Bounds on the magnetization curve of the spin-1 Heisenberg antiferromagnet on the honeycomb lattice

Spins 1 sit on the infinite honeycomb lattice. Its 2D cell has two sites (A1, A2), and A2(−1,0) is A2 shifted by (−1,0) cells. Each cell's three bonds are equivalent, with J = 1: A1–A2, A1–A2(−1,0), A1–A2(0,−1).
H = Σ J Sᵢ·Sⱼ − h Σ Sᶻᵢ counts each bond once, with ħ = 1. Bound the ground-state energy per site e at every h ≥ 0, and the field h* at which all spins become polarized.

Decimal bounds and ranges are rounded outwards (lower ends down, upper ends up). Gaps come from the rounded bounds.

Let c be the mean of ⟨S·S⟩ over the bonds, and m that of ⟨Sᶻ⟩. Then e = (3/2)c − hm. A piece with total spin T has Tᶻ ≤ T, so any rising line under its levels, plotted against T, is an operator inequality in Tᶻ. Averaged over the piece's symmetry copies, it holds for these means in any state. S₁, S₂, … are a piece's spins as listed, and a sum of spins shares its letter with its quantum number.

The bond A1–A2 has levels −2, −1, 1 at T = 0, 1, 2, so c ≥ max[−2, 2m − 2, 4m − 3].
(a) On the three-arm star {A1, A2, A2(−1,0), A2(0,−1)}, K = S₂+S₃+S₄ and T = S₁+K give S₁·K = (1/2)T(T+1) − (1/2)K(K+1) − 1. Its lowest level for each T is −2, −3, −4, −1, 3 at T = 0, 1, 2, 3, 4, and Tᶻ averages to 4m. So
  3c ≥ max[−4, 12m − 10, 16m − 13].

Minimizing e under these, with c ≤ 1 and |m| ≤ 1, gives a broken line:
h | optimal c | optimal m | e ≥
0 to 3 | −4/3 | 1/3 | −2 − (1/3)h
3 to 6 | −1 | 1/2 | −3/2 − (1/2)h
above 6 | 1 | 1 | 3/2 − h
As e is concave in h, and its slope is at least −1, only the corners need proof, each by a positive combination of the inequalities:
  h = 0: e = (3/2)c ≥ −2
  h = 3: e = (3/2)(c − 2m) ≥ −3
  h = 6: e = (3/2)(c − 4m) ≥ −9/2

Trial states give upper bounds. In the cone state the spins have azimuth 0° at A1, 180° at A2 in every cell, and one polar angle θ. So e ≤ −(3/2) sin²θ + (3/2) cos²θ − h cos θ, which is least at cos θ = (1/6)h, up to 1.
State 1 has A1 down and the rest up: c = −1 and m = 0, so e ≤ −3/2.
State 2 has all spins up: c = 1 and m = 1, so e ≤ 3/2 − h.

The pieces are added one at a time below. Gaps are relative to 1.500, the size of the trial energy at h = 0. The last column is what the inequalities allow once e is at most the trial energy, before that is rounded.
h | e ≥ from bonds | with (a) | e ≤ | gap | m over its saturated value
0 | −3.000 | −2.000 | −1.500 (state 1) | 33% | ≤ 0.50
1 | −3.000 | −2.334 | −1.583 (cone) | 50% | ≤ 0.59
2 | −3.000 | −2.667 | −1.833 (cone) | 56% | ≤ 0.67
3 | −3.000 | −3.000 | −2.250 (cone) | 50% | 0.08 to 0.75
4 | −3.500 | −3.500 | −2.833 (cone) | 44% | 0.20 to 0.84
5 | −4.000 | −4.000 | −3.583 (cone) | 28% | 0.31 to 0.92

Above h = 6 the lower bound equals the polarized state's energy, so h* ≤ 6. The cone is lower than that state up to h = 6. So h* = 6 exactly.